Three-spin clusters in a Heisenberg magnet on a graph of eight sites and nine bonds

Site i has spin sᵢ and spin vector Sᵢ (ħ = 1). Enclose the lowest eigenvalue E₀ of
  (a) H = 6S₁·S₂ + 6S₁·S₃ + 2S₂·S₄ + 6S₃·S₄ + 2S₃·S₅ + 5S₄·S₆ + 2S₄·S₇ + 2S₅·S₇ + 2S₆·S₈, with all spins 1/2
  (b) H = 3S₁·S₂ − S₁·S₃ − S₂·S₄ − S₃·S₄ − S₃·S₅ + 3S₄·S₆ − S₄·S₇ + 3S₅·S₇ − S₆·S₈, with all spins 1/2
  (c) H = 4S₁·S₂ + S₁·S₃ + S₂·S₄ + 4S₃·S₄ + S₃·S₅ + 4S₄·S₆ + S₄·S₇ + 4S₅·S₇ + 4S₆·S₈, with all spins 1/2

Bounds are rounded outwards (lower ones down, upper ones up). Percentages come from the rounded numbers as printed.

(a) Giving each term its own lowest eigenvalue, E₀ ≥ −99/4. On the doublets of three spins ½, the swaps 2Sᵢ·Sⱼ + ½ act as reflections in mirrors 60° apart. So a cluster with couplings u, v, w has the levels −(u + v + w)/4 ± R/2, with R² = u² + v² + w² − uv − uw − vw, and a quartet at (u + v + w)/4. Split H into these parts:
  6S₁·S₂ + 6S₁·S₃ has R² = 36 + 36 − 36 = 36, minimum −6
  (3/2)S₂·S₄ + (3/2)S₃·S₄ has R² = 9/4 + 9/4 − 9/4 = 9/4, minimum −3/2
  (1/2)S₂·S₄ + (1/2)S₄·S₆ has R² = 1/4 + 1/4 − 1/4 = 1/4, minimum −1/2
  (5/2)S₃·S₄ + (5/2)S₄·S₆ has R² = 25/4 + 25/4 − 25/4 = 25/4, minimum −5/2
  2S₃·S₄ + 2S₄·S₇ has R² = 4 + 4 − 4 = 4, minimum −2
  2S₃·S₅ + 2S₅·S₇ has R² = 4, minimum −2
  2S₄·S₆ + 2S₆·S₈ has R² = 4, minimum −2
The shared terms add up: 3/2 + 1/2 = 2 for S₂·S₄; 3/2 + 5/2 + 2 = 6 for S₃·S₄; 1/2 + 5/2 + 2 = 5 for S₄·S₆. So E₀ ≥ −33/2 = −16.5.

For an upper bound, take 2a + 4b + 2c − d, where a = (1,2)(3,5)(4,6)(7,8), b = (1,2)(3,4)(5,7)(6,8), c = (1,3)(2,4)(5,7)(6,8), d = (1,2)(3,7)(4,8)(5,6) are products of singlets (↑↓ − ↓↑)/√2. Between two of them, Sᵢ·Sⱼ is −3/4 or 3/4 times the overlap if their bonds link i to j in an odd or even number of steps, and otherwise 0. So
  ⟨a|H|a⟩ = (3/4)(−6 − 2 − 5) = −39/4
  ⟨a|b⟩ = 1/4, ⟨a|H|b⟩ = (3/16)(−6 − 6 − 2 − 5 − 2 − 2 − 2) = −75/16
  ⟨a|c⟩ = 1/8, ⟨a|H|c⟩ = (3/32)(−6 − 6 − 2 − 6 − 2 − 5 − 2 − 2 − 2) = −99/32
  ⟨a|d⟩ = 1/4, ⟨a|H|d⟩ = (3/16)(−6 − 6 − 2 − 5 + 2 + 2 + 2) = −39/16
  ⟨b|H|b⟩ = (3/4)(−6 − 6 − 2 − 2) = −12
  ⟨b|c⟩ = 1/2, ⟨b|H|c⟩ = (3/8)(−6 − 6 − 2 − 6 − 2 − 2) = −9
  ⟨b|d⟩ = 1/4, ⟨b|H|d⟩ = (3/16)(−6 − 6 + 2 + 5 + 2 − 2 − 2) = −21/16
  ⟨c|H|c⟩ = (3/4)(−6 − 2 − 2 − 2) = −9
  ⟨c|d⟩ = 1/8, ⟨c|H|d⟩ = (3/32)(−6 − 6 − 2 − 6 + 2 + 5 + 2 − 2 − 2) = −45/32
  ⟨d|H|d⟩ = (3/4)(−6) = −9/2
and ⟨H⟩ = [4·(−39/4) + 16·(−75/16) + 8·(−99/32) − 4·(−39/16) + 16·(−12) + 16·(−9) − 8·(−21/16) + 4·(−9) − 4·(−45/32) − 9/2]/[4 + 16·(1/4) + 8·(1/8) − 4·(1/4) + 16 + 16·(1/2) − 8·(1/4) + 4 − 4·(1/8) + 1] = −1305/92 ≤ −14.1847.

Hence −16.5 ≤ E₀ ≤ −14.1847, a gap of 16% of the trial energy's depth below the spectrum's mean (at 0). Numerically (uncertified) E₀ ≈ −14.5317, so the lower bound has 85% of the slack.

(b) Term by term, E₀ ≥ −33/4. Split H into these parts:
  (3/2)S₁·S₂ − S₁·S₃ has R² = 9/4 + 1 + 3/2 = 19/4, minimum −1/8 − √19/4
  (3/2)S₁·S₂ − S₂·S₄ has R² = 19/4, minimum −1/8 − √19/4
  −S₃·S₄ + (3/2)S₄·S₆ has R² = 1 + 9/4 + 3/2 = 19/4, minimum −1/8 − √19/4
  −S₃·S₅ + (3/2)S₅·S₇ has R² = 19/4, minimum −1/8 − √19/4
  −S₄·S₇ + (3/2)S₅·S₇ has R² = 19/4, minimum −1/8 − √19/4
  (3/2)S₄·S₆ − S₆·S₈ has R² = 19/4, minimum −1/8 − √19/4
Here 3/2 + 3/2 = 3 for S₁·S₂, S₄·S₆, S₅·S₇. So E₀ ≥ −3/4 − 3√19/2 ≥ −7.2884.

For an upper bound, take a + 4b, where a = (1,2)(3,6)(4,8)(5,7), b = (1,2)(3,8)(4,6)(5,7). So
  ⟨a|H|a⟩ = (3/4)(−3 − 3) = −9/2
  ⟨a|b⟩ = 1/2, ⟨a|H|b⟩ = (3/8)(−3 − 1 − 3 − 3 − 1) = −33/8
  ⟨b|H|b⟩ = (3/4)(−3 − 3 − 3) = −27/4
and ⟨H⟩ = [−9/2 + 8·(−33/8) + 16·(−27/4)]/[1 + 8·(1/2) + 16] = −97/14 ≤ −6.9285.

Hence −7.2884 ≤ E₀ ≤ −6.9285, a gap of 5.2% of the trial energy's depth below the spectrum's mean (at 0). Numerically E₀ ≈ −7.0474, so the lower bound has 67% of the slack.

(c) Term by term, E₀ ≥ −18. Split H into these parts:
  2S₁·S₂ + S₁·S₃ has R² = 4 + 1 − 2 = 3, minimum −3/4 − √3/2
  2S₁·S₂ + S₂·S₄ has R² = 3, minimum −3/4 − √3/2
  4S₃·S₄ + 2S₄·S₆ has R² = 16 + 4 − 8 = 12, minimum −3/2 − √3
  S₃·S₅ + 2S₅·S₇ has R² = 1 + 4 − 2 = 3, minimum −3/4 − √3/2
  S₄·S₇ + 2S₅·S₇ has R² = 3, minimum −3/4 − √3/2
  2S₄·S₆ + 4S₆·S₈ has R² = 4 + 16 − 8 = 12, minimum −3/2 − √3
Here 2 + 2 = 4 for S₁·S₂, S₄·S₆, S₅·S₇. So E₀ ≥ −6 − 4√3 ≥ −12.9283.

For an upper bound, take 3a − b, where a = (1,2)(3,4)(5,7)(6,8), b = (1,2)(3,8)(4,6)(5,7). So
  ⟨a|H|a⟩ = (3/4)(−4 − 4 − 4 − 4) = −12
  ⟨a|b⟩ = −1/2, ⟨a|H|b⟩ = (−3/8)(−4 − 4 − 4 − 4 − 4) = 15/2
  ⟨b|H|b⟩ = (3/4)(−4 − 4 − 4) = −9
and ⟨H⟩ = [9·(−12) − 6·(15/2) − 9]/[9 − 6·(−1/2) + 1] = −162/13 ≤ −12.4615.

Hence −12.9283 ≤ E₀ ≤ −12.4615, a gap of 3.7% of the trial energy's depth below the spectrum's mean (at 0). Numerically E₀ ≈ −12.6692, so the lower bound has 56% of the slack.